A Delsarte–Yudin test of an eigenspace embedding of the U3(3) graph with all antipodes as a ground state of 1/r⁶ on S¹³

N = 72 classical particles lie on the unit sphere in ℝ¹⁴, and r is the chord between two. The energy E sums 1/r⁶ over all 2556 pairs, and E₀ is its minimum. The candidate is the vertices of the U3(3) graph, which is distance-regular with intersection array {14, 9; 1, 6}, projected on the eigenspace −4 of its adjacency matrix and normalized, together with their negatives.

Bounds are rounded outwards (lower ones down, upper ones up). Unlike other decimals, differences from a bound (also as percentages) use its printed value, and shares of the slack are rounded so that they add up.

A vertex has 14, 21 others at graph distances 1, 2. The eigenvalue equation for the inner products t_i at distance i reads 14t₁ = −4, 1 + 4t₁ + 9t₂ = −4t₁, so they are −2/7, 1/7. Their squares sum to 18/7 over all vertices, which confirms the dimension 36/(18/7) = 14. The negatives repeat each count with the opposite sign.

With t = x·y = 1 − r²/2, a pair has f(t) = 1/(2 − 2t)³. The zonal polynomials of S¹³ are P₁ = t, P₂ = (14t² − 1)/13, P₃ = (16t³ − 3t)/13, P₄ = (96t⁴ − 32t² + 1)/65, … Decimals are calculated from unrounded values, and then rounded.
t | partners n | f | P₂ | P₃ | P₄
−1 | 1 | 1/64 | 1 | −1 | 1
−2/7 | 14 | 343/5832 | 1/91 | 166/4459 | −467/31213
−1/7 | 21 | 343/4096 | −5/91 | 131/4459 | 929/156065
1/7 | 21 | 343/1728 | −5/91 | −131/4459 | 929/156065
2/7 | 14 | 343/1000 | 1/91 | −166/4459 | −467/31213
So E/N = ½ Σ n f = 5.784. The candidate's structure factors S_k = 1 + Σ n P_k are S₁ = 0, S₂ = 0, S₃ = 0, S₄ = 5832/3185, so it's a 3-design. Any configuration's S_k are sums of squares, and for h = Σ c_k P_k,
2E/N = 72c₀ − h(1) + Σ n (f − h) + Σ_(k≥1) c_k S_k.
A bound needs h ≤ f and c₁, c₂, … ≥ 0.

In an ideal 3-design, the 71 partners would have Σt = −1, Σt² = 29/7, Σt³ = −1. Gauss quadrature puts them at the roots of 399t² + 91t − 22, that is at −0.3751, 0.147, with weights 21.91, 49.09. Let h touch f nearby. The divided differences of f at −2/5, −2/5, 1/7, 1/7 are
order 0: 125/2744, 125/2744, 343/1728, 343/1728
order 1: 1875/19208, 23855/84672, 2401/3456
order 2: 201025/592704, 2045/2688
order 3: 131525/169344
Newton's products expand as
t + 2/5 = 2/5 + P₁
(t + 2/5)² = 81/350 + (4/5) P₁ + (13/14) P₂
(t + 2/5)²(t − 1/7) = 59/2450 + (653/2800) P₁ + (299/490) P₂ + (13/16) P₃
So h = 0.1818 + 0.55008 P₁ + 0.78887 P₂ + 0.63105 P₃. The slack f − h = (25/169344)(t + 2/5)²(t − 1/7)²(8061 − 12734t + 5261t²)/(1 − t)³ is nonnegative on [−1, 1). Hence E₀/N ≥ (72c₀ − h(1))/2 ≈ (72 × 0.1818 − 79711/37044)/2, and
5.468 ≤ E₀/N ≤ 5.784.

These bounds differ by 0.316, which is 12% of the 2.67 saved over random positions. Of the slack, 35.9% comes from t = −1, 4.5% from t = −2/7, 17.7% from t = −1/7 and 41.9% from t = 2/7. The candidate is not a ground state: numerical descent reaches a verified E/N ≤ 5.531, which is below the candidate's E/N by 0.253, or 80% of the gap. So 5.468 ≤ E₀/N ≤ 5.531.

Lower degrees give 4.2 (degree 1, contacts at −0.014) and 4.83 (degree 2, contacts at −1, 0.045).